Cluster expansion of a lattice gas on the ruby lattice: how to share the energy among clusters

The infinite ruby lattice has sites (−1,−1), (2,−1), (1,1), (3,1), (−1,2), (1,3), repeated with periods (5,0) and (0,5), with metric R² = x² + xy + y². Each site has an occupation n = 0 or 1, and H = Σ V nᵢnⱼ + Σ W nᵢnⱼnₖ + Σ Y nᵢnⱼnₖnₗ − Σ μ nᵢ, counting each pair once, with couplings labelled by symmetry class. W acts on every image of the equilateral triangle (1,1), (3,1), (1,3) (1/3 per site). Y acts on every image of the rectangle (2,−1), (4,−1), (1,1), (3,1) (1/2 per site).

class | R² | example | pairs per site
1 | 3 | (2,−1) to (1,1) | 1
2 | 4 | (1,1) to (3,1) | 1
4 | 9 | (−2,1) to (1,1) | 1

Bound the ground-state energy per site, E₀, for (V₁, V₂, V₄, W, Y, μ) = (5, −4, 5, −1, 2, 4), (4, −1, 1, −1, −1, 7) and (6, 2, 2, −2, −1, 9).

With spatial averages θ = ⟨n⟩, P = ⟨nᵢnⱼ⟩, T = ⟨nᵢnⱼnₖ⟩ and U = ⟨nᵢnⱼnₖnₗ⟩, the energy per site is E = V₁P₁ + V₂P₂ + V₄P₄ + (1/3)WT + (1/2)YU − μθ. If a cluster's energy ε averages to E over its symmetry images, then E₀ ≥ min ε. Equal shares divide each coefficient by the number of such terms in the cluster. Optimized shares, from a linear program, move weight between terms that are congruent under the lattice's symmetries. Consistent marginals also allow differences of congruent products that are not in H, which average to zero too. Every bound is checked exactly on all states. The clusters need not be nested, and a site's letter also stands for its value.

sites | cluster | terms in θ, P₁, P₂, P₄, T, U | states up to symmetry
7 | a (2,−1), b (4,−1), c (1,1), d (3,1), e (−1,2), f (1,3), g (−1,4) | 7, 4, 5, 1, 1, 2 | 72
9 | a (2,−1), b (4,−1), c (1,1), d (3,1), e (−1,2), f (4,2), g (1,3), k (−1,4), l (2,4) | 9, 6, 6, 3, 1, 3 | 104
12 | a (4,−3), b (2,−1), c (4,−1), d (1,1), e (3,1), f (−1,2), g (4,2), k (1,3), l (−3,4), m (−1,4), o (2,4), p (4,4) | 12, 6, 12, 3, 4, 3 | 752

For (5, −4, 5, −1, 2, 4), take particles only at (−1,−3), (−3,−1), (−1,−1), (1,1), (3,1), (1,3), (−3,4), (3,6), with periods (10,0), (0,10) (24-site cell). Its moments (θ, P₁, P₂, P₄, T, U) are (1/3, 0, 1/4, 0, 1/4, 0), so E₀ ≤ −29/12. The table gives a lowest state of each cluster under equal shares, and its lower bounds. Gaps, in brackets, are relative to the ordering energy (a uniformly random configuration’s energy minus this one’s), −23/48 + 29/12 = 31/16. Consistent marginals gain nothing over optimized shares on these clusters.

sites | lowest state | equal | optimized
7 | 0011010 | −467/105 (105%) | −25/9 (19%)
9 | 001100100 | −11/3 (65%) | −29/12
12 | 100001101011 | −41/12 (52%) | −29/12

So E₀ = −29/12. On 7 sites equal shares pick 0011010, which, averaged over the cluster's symmetries, gives ⟨d⟩ = 1 but ⟨b⟩ = 0, although these are congruent.

For (4, −1, 1, −1, −1, 7), take vacancies only at (−1,−3), (−3,−1), (−1,−1), (1,1), (3,1), (1,3), with periods (10,0), (0,10) (24-site cell). Its moments are (3/4, 1/2, 3/4, 1/2, 3/4, 1/2), so E₀ ≤ −4. Gaps, in brackets, are relative to the ordering energy, −247/96 + 4 = 137/96. Consistent marginals gain nothing over optimized shares on these clusters.

sites | lowest state | equal | optimized
7 | 0011111 | −263/60 (27%) | −73/18 (3.9%)
9 | 110011011 | −25/6 (12%) | −4
12 | 111001101111 | −21/4 (88%) | −4

So E₀ = −4. On 7 sites equal shares pick 0011111, which gives ⟨cd⟩ = 1 but ⟨ab⟩ = 1/2.

For (6, 2, 2, −2, −1, 9), take particles only where y ≡ 1, 4, 7, 8 mod 10 (12-site cell). Its moments are (1/2, 0, 1/6, 1/2, 0, 0), so E₀ ≤ −19/6. Gaps, in brackets, are relative to the ordering energy, −203/96 + 19/6 = 101/96. Consistent marginals gain nothing over optimized shares on these clusters.

sites | lowest state | equal | optimized
7 | 0100110 | −27/7 (66%) | −19/6
9 | 010011100 | −10/3 (16%) | −19/6
12 | 100001111001 | −25/6 (95%) | −19/6

So E₀ = −19/6. On 7 sites equal shares pick 0100110, which gives ⟨c⟩ = 0 but ⟨b⟩ = 1/2.

The linear programs for the two largest clusters took 0.06 s on 9 sites and 0.2 s on 12 sites.